TE gap above band 3 of a hexagonal photonic crystal of round holes, with plane group p31m

Light in the plane of an infinite crystal obeys −∇·(∇H/ε) = (2πν)² H, for the field perpendicular to the plane, where ν is 1 over the vacuum wavelength. The cell is spanned by two unit vectors 120° apart. With centres in fractional coordinates, ε = 1 in discs of radius 0.17 centred at (0, 2/3), (1/3, 1/3) and (2/3, 0); ε = 1 in discs of radius 0.08 centred at (1/3, 2/3) and (2/3, 1/3); and ε = 12 elsewhere. Bound max ν₃(k) and min ν₄(k) over the Brillouin zone.

Bounds, including that on |k|, are rounded outwards (lower ones down, upper ones up). So are the percentages that bound gap/midgap, which come from the printed bounds on ν.

Wave vectors are listed in the reciprocal basis, so exp(2πi G·r) is periodic for integers G = (h, j), and |G|² = (4/3)[h² + hj + j²]. The discs fill f = 3×π×0.17²/(√3/2) ≈ 0.3145 and 2×π×0.08²/(√3/2) ≈ 0.04643 of the cell. So 1/ε has mean 0.4142 and Fourier coefficients (11/12) × Σ f F S, where F = 2J₁(x)/x at x = 2π|G| × radius, and S is the mean of exp(−2πi G·r) over the centres. These are the first few, with each entry calculated from unrounded values:

G | G² | x | F | S | coefficient
(1, 0) | 4/3 | 1.23, 0.58 | 0.822, 0.958 | 0, −0.5 | −0.0204
(1, 1) | 4 | 2.14, 1.01 | 0.528, 0.879 | −0.5 + 0.866i, 1 | −0.0387 + 0.1319i
(2, 0) | 16/3 | 2.47, 1.16 | 0.410, 0.841 | 0, −0.5 | −0.0179
(2, 1) | 28/3 | 3.26, 1.54 | 0.144, 0.733 | 0, −0.5 | −0.0156
(3, 0) | 12 | 3.70, 1.74 | 0.029, 0.666 | 1, 1 | 0.0367
(2, 2) | 16 | 4.27, 2.01 | −0.076, 0.573 | −0.5 − 0.866i, 1 | 0.0354 + 0.0191i
(3, 1) | 52/3 | 4.45, 2.09 | −0.097, 0.544 | 0, −0.5 | −0.0116

Write [g] for a function's matrix in the kept plane waves. Ritz's method, with [1/ε], gives upper bounds. By Cauchy–Schwarz, multiplication by a positive g is at least the operator that is [1/g]⁻¹ on those waves and 0 on the rest. Apply that to g = 1/ε − 1/c, with a constant c > 12. The omitted waves then decouple and see ε = c. So replacing [1/ε] by 1/c + [1/g]⁻¹ gives lower bounds, so long as each omitted wave has |k + G|² ≥ cν².

Symmetry and time reversal leave 1/12 of the zone, a triangle with corners Γ = (0, 0), M = (1/2, 0) and K = (1/3, 1/3). There |k| ≤ 0.667, so c = (least omitted |G| − 0.667)²/0.57², rounded down, serves up to ν = 0.57. The usual inverse rule, [ε]⁻¹, is the limit c → ∞, which has no such guarantee. Where a coarse search puts the edges:

waves | next G² | c | ν₃ at Γ | ν₄ at M | ν₄ by the inverse rule | time
19 | 28/3 | 17.5 | [0.348, 0.570] | [0.374, 0.704] | 0.455 | 6 ms
61 | 76/3 | 58.6 | [0.373, 0.456] | [0.458, 0.575] | 0.466 | 15 ms
199 | 76 | 199 | [0.379, 0.407] | [0.467, 0.520] | 0.469 | 0.1 s
595 | 676/3 | 633 | [0.380, 0.394] | [0.470, 0.497] | 0.470 | 2.1 s

With 595 waves, the symmetry points and corners have:

k | vacuum ν² | ν₃ | ν₄
Γ | 0, 4/3 (×6) | [0.380, 0.394] | [0.495, 0.521]
M | 1/3 (×2), 1 (×2) | [0.336, 0.349] | [0.470, 0.497]
K | 4/9 (×3), 16/9 (×3) | [0.262, 0.276] | [0.536, 0.563]

The quadratic form is convex in k. So on a triangle, the top Ritz value in the centre's three lowest states is greatest at a corner, and bounds ν₃ from above. Five triangles give ν₃ ≤ 0.408:

corners | its ν there
Γ, (1/8, 0), (1/12, 1/12) | 0.408, 0.387, 0.385
(1/12, 1/12), (1/4, 0), (1/6, 1/6) | 0.387, 0.379, 0.353
(1/8, 0), (1/4, 0), (1/12, 1/12) | 0.387, 0.375, 0.384
(1/6, 1/6), M, K | 0.364, 0.387, 0.304
(1/4, 0), M, (1/6, 1/6) | 0.377, 0.373, 0.365

For ν₄, take the lower-bound form, replace it by its tangent in k at the centre, and add a large penalty, of rank three, on its own three lowest states there. The least eigenvalue is then at most ν₄², and concave in k, so it's least at a corner. Five triangles give ν₄ ≥ 0.459:

corners | its ν there
Γ, (1/4, 0), (1/6, 1/6) | 0.468, 0.473, 0.489
(1/6, 1/6), (1/3, 1/12), K | 0.492, 0.471, 0.525
(1/4, 0), M, (1/6, 1/6) | 0.473, 0.459, 0.488
(1/3, 1/12), (5/12, 1/6), K | 0.469, 0.492, 0.529
(1/3, 1/12), M, (5/12, 1/6) | 0.477, 0.462, 0.488

Now bisect the worst cell repeatedly, each half keeping its parent's bound if that is better.

triangles | max ν₃ ≤ | min ν₄ ≥ | gap/midgap ≥ | time
1 + 1 | 0.501 | 0.392 | not proved | 1.6 s
5 + 5 | 0.408 | 0.459 | 11.7% | 9.0 s
20 + 20 | 0.394 | 0.469 | 17.3% | 36 s

So 0.394 < ν < 0.469 has no TE mode. Conversely ν₃ ≥ 0.380 at Γ and ν₄ ≤ 0.497 at M, which encloses both edges and limits the ratio to 26.7%. Before rounding, the cutoff's uncertainty in those two levels makes up nearly all of the enclosures' combined width. Those two Ritz states hold 92% and 74% of their electric energy where ε = 12.

TM modes fill this gap: band 4 runs from below 0.368 at Γ to above 0.436 at K, band 5 runs from below 0.396 at Γ to above 0.476 at M and band 7 runs from below 0.476 at Γ to above 0.569 at K.

With 301 waves and other sizes:

radius | max ν₃ | min ν₄
0.155, 0.065 | [0.363, 0.377] | [0.430, 0.461]
0.165, 0.075 | [0.373, 0.390] | [0.455, 0.489]
0.175, 0.085 | [0.387, 0.412] | [0.483, 0.525]
0.185, 0.095 | [0.404, 0.449] | [0.515, 0.570]

Raising ε anywhere lowers every frequency, so 0.412 < ν < 0.455 stays free of TE modes even if each radius errs independently by up to 0.005.